How much charge puts BHe⁶⁺'s 1sσ level at −19.53125?

An electron in ℝ³ has H = −½Δ − λ(5/r_A + 2/r_B) in atomic units, with A and B fixed 0.8 apart. 1sσ is the lowest level with axial angular momentum 0. We enclose the coupling λ at which its energy is −19.53125.

Bounds are rounded outwards (lower ones down, upper ones up), and the denominator ⟨P·WP⟩ is rounded down. Gaps come from the printed bounds.

Put ξ = (r_A+r_B)/0.8, η = (r_B−r_A)/0.8 and ψ = e^(−2.5ξ)P(ξ,η). Times 2r_Ar_B, the equation becomes LP = λWP, with W = 5.6ξ + 2.4η ≥ 3.2 and
LP = −(ξ²−1)(P_ξξ − 5P_ξ) − 2ξ(P_ξ − 2.5P) − (1−η²)(P_ηη − 6.25P) + 2ηP_η.
L is symmetric for the weight e^(−5ξ), under which ξ and η are independent, with ⟨ξ⟩ = 6/5, ⟨ξ²⟩ = 37/25, ⟨η²⟩ = 1/3, ⟨η⁴⟩ = 1/5, ⟨η⁶⟩ = 1/7, ⟨η⁸⟩ = 1/9, ⟨η¹⁰⟩ = 1/11 and ⟨η¹²⟩ = 1/13.

λ is the lowest eigenvalue of this problem, and Temple's bound needs a floor ρ under the second. The values of 1/λ are the eigenvalues of the attraction relative to −½Δ + 19.53125. For one charge Z they are (4/25)Z times 1 (once), 1/2, 1/3, …, from hydrogen's levels at m = 0. By Weyl's inequality, the sum's second is at most A's second plus B's first. So 1/λ₂ ≤ (4/5)(1/2) + (8/25)(1), and ρ = 25/18 will do. Adding the two top ones already gives λ ≥ 25/28.

L acts as
L(1) = 6.25 + 5ξ − 6.25η²,
L(η) = 8.25η + 5ξη − 6.25η³,
L(η²) = −2 + 12.25η² + 5ξη² − 6.25η⁴,
L(η³) = −6η + 18.25η³ + 5ξη³ − 6.25η⁵,
L(η⁴) = −12η² + 26.25η⁴ + 5ξη⁴ − 6.25η⁶,
so P = 2 + 4η + 5η² + 5η³ + 2η⁴ has LP = 2.5 + 10ξ + 3η + 20ξη + 24.75η² + 25ξη² + 66.25η³ + 25ξη³ + 21.25η⁴ + 10ξη⁴ − 31.25η⁵ − 12.5η⁶ and WP = 11.2ξ + 4.8η + 22.4ξη + 9.6η² + 28ξη² + 12η³ + 28ξη³ + 12η⁴ + 11.2ξη⁴ + 4.8η⁵.
Then ⟨P·LP⟩/⟨P·WP⟩ ≈ 371.042/321.380, the mean, is between 1.1545 and 1.1546, so λ ≤ 1.1546. The residual f = LP − 1.15WP is
2.5 − 2.88ξ − 2.52η − 5.76ξη + 13.71η² − 7.2ξη² + 52.45η³ − 7.2ξη³ + 7.45η⁴ − 2.88ξη⁴ − 36.77η⁵ − 12.5η⁶.
Averaged over η, f² is about 120.63 − 190.68ξ + 77.704ξ², and its exact coefficients give ⟨f²⟩ ≤ 6.82. The variance is at most ⟨f²/W⟩/⟨P·WP⟩, and W ≥ 3.2 puts that under 6.82/(3.2×321.380) ≤ 0.00664. Temple's bound, mean − variance/(ρ − mean), is λ ≥ 1.1545 − 0.00664/(25/18 − 1.1546) ≥ 1.126.

Goerisch's device recovers what W ≥ 3.2 wastes: for any polynomial w, ⟨f²/W⟩ ≤ 2⟨fw⟩ − ⟨Ww²⟩ + ⟨(f−Ww)²⟩/3.2. From 2.14 at w = 0, the best w of degrees (0,1) in ξ and η gives 2.10 (λ ≥ 1.1266), (1,2) gives 1.46 (λ ≥ 1.1351), (1,4) gives 1.11 (λ ≥ 1.1397), (2,6) gives 0.867 (λ ≥ 1.1429) and (4,8) gives 0.865 (λ ≥ 1.1430).

At w = 0, dropping any term but the 2 from 2 + 4η + 5η² + 5η³ + 2η⁴ leaves [0.48, 1.22] without 4η, [0.08, 1.24] without 5η², [0.61, 1.20] without 5η³ and [1.01, 1.17] without 2η⁴.

Lehmann's method maximizes Temple's bound over all P of given degrees in ξ and η, still with ρ = 25/18. The small w has the same degrees as P, and the large w, which the gap refers to, one more in ξ and two more in η. Each row raises whichever degree turns out to help more.
degrees | λ ≥ (small w) | λ ≥ (large w) | λ ≤ | gap/λ | time
(0,0) | none | none | 1.513 | – | 1 ms
(0,1) | none | 0.176 | 1.274 | 95% | 2 ms
(0,2) | 0.852 | 1.002 | 1.177 | 15% | 3 ms
(0,3) | 1.086 | 1.119 | 1.157 | 3.3% | 4 ms
(0,4) | 1.1341 | 1.1456 | 1.1540 | 0.73% | 6 ms
(1,4) | 1.1463 | 1.1493 | 1.1532 | 0.34% | 20 ms
(1,5) | 1.15223 | 1.15258 | 1.15293 | 0.030% | 20 ms
(1,6) | 1.152707 | 1.152837 | 1.152915 | 0.0068% | 30 ms
(2,6) | 1.152877 | 1.152892 | 1.152909 | 0.0015% | 70 ms

By scaling, charges 5 and 2 at the distance 0.8λ have the energy (−19.53125)/λ². By the virial theorem, distance times energy falls as they part, so BHe⁶⁺ at 0.8 has 1sσ above (−19.53125)/1.152892 ≥ −16.95.